The spin population of F in triplet NF from energy bounds alone

NF has a bond of 1.32 Å, with z pointing from N to F. Ĥ is the Coulomb Hamiltonian of 12 electrons (4 more are frozen) in 8 orbitals: 3σ² 4σ² 1π⁴ 5σ² 2π² of Hartree–Fock (ROHF) in cc-pVTZ, and the virtual combination closest to the STO-3G space. Its rounded integrals define a finite-basis problem, not the continuum one. Energies are in mEh, with totals counted from E(ROHF) = −153.827 Eh. The spin-averaged Fock levels are 3σ −1690 (82% on F), 4σ −1030 (60% on N), 1π −732 (94% on F), 5σ −674 (59% on N), 2π −189 (94% on N) and 6σ 459 (64% on N). Percentages are uncertified weights of orbitals on atoms and, below, of vectors in excitations i → a of the ROHF determinant (only the largest are listed).

ψ is the lowest of 96 ³A₂ states (in C₂v), and A is the spin population of F, n↑ − n↓ on that atom for the largest S_z. Operators are projected on these states. Atomic orbitals are the valence STO-3G functions, projected on the active orbitals and Löwdin-orthogonalized. Enclose ⟨A⟩ in ψ from the concavity of the lowest energy of Ĥ + λA, using a sharp floor under the second level and these trial states, found anew at each λ in fixed orbitals: Ritz vectors in the Hartree–Fock determinant's Krylov spaces. Bounds are rounded outwards. Widths are taken from the printed bounds; other table entries, intermediate steps and diagnostics use unrounded values.

As exceptions, the worked example's bounds on ⟨A⟩, its δ, each λ* and ratios quoted in the text come from the printed numbers. The Ritz bound U is rounded up, and Temple's L down.

The ROHF value is 0.125. A's spectrum lies between A₋ = −1 and A₊ = 3. With ψ as a trial state, the lowest ³A₂ level of Ĥ + λ(A − 0.12) obeys E₀(λ) ≤ E₀(0) + λ(⟨A⟩ − 0.12). So ⟨A⟩ is enclosed by a Ritz bound U ≥ E₀(0) and Temple's L = E − σ²/(β − E) ≤ E₀(±λ), where E and σ are a trial state's mean energy and spread. β is the second level (at λ = 0, 88% 1π → 2π) rounded down, and is proved by an untimed Cholesky factorization after lifting the lowest state. λ is in mEh.

Krylov 4 (4 functions) has U = −47.47. At λ = 50, L = −48.718 − 35.338²/(378 + 48.718) ≈ −51.65, so ⟨A⟩ ≥ 0.12 + (−51.65 + 47.47)/50 ≈ 0.03. At λ = −50, L = −49.171 − 52.268²/(288 + 49.171) ≈ −57.28, so ⟨A⟩ ≤ 0.12 + (−47.47 + 57.28)/50 ≈ 0.32.
λ | E | σ | β | L | ⟨A⟩
−200 | −80.54 | 125 | 149 | −148.45 | ≤ 0.63
−100 | −54.59 | 75.3 | 243 | −73.66 | ≤ 0.39
−50 | −49.17 | 52.3 | 288 | −57.28 | ≤ 0.32
−20 | −47.77 | 42.4 | 315 | −52.73 | ≤ 0.39
−10 | −47.56 | 40.0 | 324 | −51.87 | ≤ 0.56
0 | −47.47 | 38.1 | 333 | −51.29 | –
10 | −47.50 | 36.6 | 342 | −50.95 | ≥ −0.23
20 | −47.65 | 35.6 | 351 | −50.83 | ≥ −0.05
50 | −48.72 | 35.3 | 378 | −51.65 | ≥ 0.03
100 | −52.54 | 41.8 | 421 | −56.22 | ≥ 0.03
200 | −67.26 | 63.4 | 497 | −74.38 | ≥ −0.02

Summed over excited states, the uncertified curvature −E₀″(0) is χ = 2×0.445²/402 (80% 1π → 2π) + 2×0.362²/602 (93% 5σ → 6σ) + … ≈ 0.00156. If the uncertainty δ = U − L(0) = 3.82 and χ stayed constant, ±λ would give a width of 2δ/λ + χλ, which is least, 0.22, at λ* = √(7.64/0.00156) ≈ 70. Of the actual 0.29, rounding aside, about 54% comes from the errors of L, 28% from curvature and the rest from the error of U. Upper bounds E cannot replace L: doing so at λ = ±20 would claim [0.1113, 0.1346], and miss the true 0.1407.

For each trial space, trying round λ in a range set by λ*, the excitation gap and A's spread, and with the width in units of 0.0160, the distance from ROHF's 0.1247 to the uncertified true 0.1407:
trial | dimension | ms each | δ | λ* | best λ tried | lower | upper | width
ROHF | 1 | <0.1 | 260 | 580 | 500, −200 | −0.7 | A₊ | 230
Krylov 2 | 2 | 0.2 | 38 | 220 | 200, −100 | −0.18 | 0.74 | 58
Krylov 4 | 4 | 0.4 | 3.8 | 70 | ±50 | 0.03 | 0.32 | 18
Krylov 6 | 6 | 0.5 | 0.93 | 35 | 50, −20 | 0.09 | 0.23 | 8.8
Krylov 8 | 8 | 0.6 | 0.20 | 16 | ±20 | 0.118 | 0.170 | 3.2
Krylov 12 | 12 | 0.8 | 0.0012 | 1.2 | ±1 | 0.1386 | 0.1427 | 0.26

From Krylov 4 to Krylov 12, δ shrinks 3200-fold and the width 71-fold. The ROHF value, 0.124696, is first excluded by Krylov 12, and that proves that correlation in this space raises ⟨A⟩ by 0.0139 to 0.0181. ⟨A⟩ is positive, as Krylov 4 is the first to prove. Of the uncertified shift, 0.0160, changes of spin occupation (chiefly 1π +0.018, 2π −0.022 and 6σ +0.005) supply 0.0169. The other −0.0009 is off-diagonal, A_pq times the spin density matrix, with its largest terms from 1π–2π (4×0.242×0.0427 ≈ 0.041), 4σ–6σ (2×0.202×(−0.0651) ≈ −0.026) and 3σ–6σ (2×0.284×(−0.0176) ≈ −0.010).

Varying N–F, with new orbitals but λ kept near its best value above, Krylov 12 gives:
N–F | ROHF value | β − U | δ | λ | lower | upper
1.10 Å | 0.252 | 510 | 4.5×10⁻⁵ | ±0.5 | 0.28101 | 0.28182
1.32 Å | 0.125 | 382 | 0.0012 | ±1 | 0.1386 | 0.1427
1.50 Å | 0.066 | 304 | 0.0069 | ±2 | 0.035 | 0.047
1.80 Å | 0.022 | 202 | 0.053 | ±5 | −0.149 | −0.114
2.10 Å | 0.007 | 140 | 0.35 | ±5 | −0.38 | −0.21

So ⟨A⟩ falls at each step from 1.10 Å to 2.10 Å, and it has opposite signs at 1.50 Å and 1.80 Å.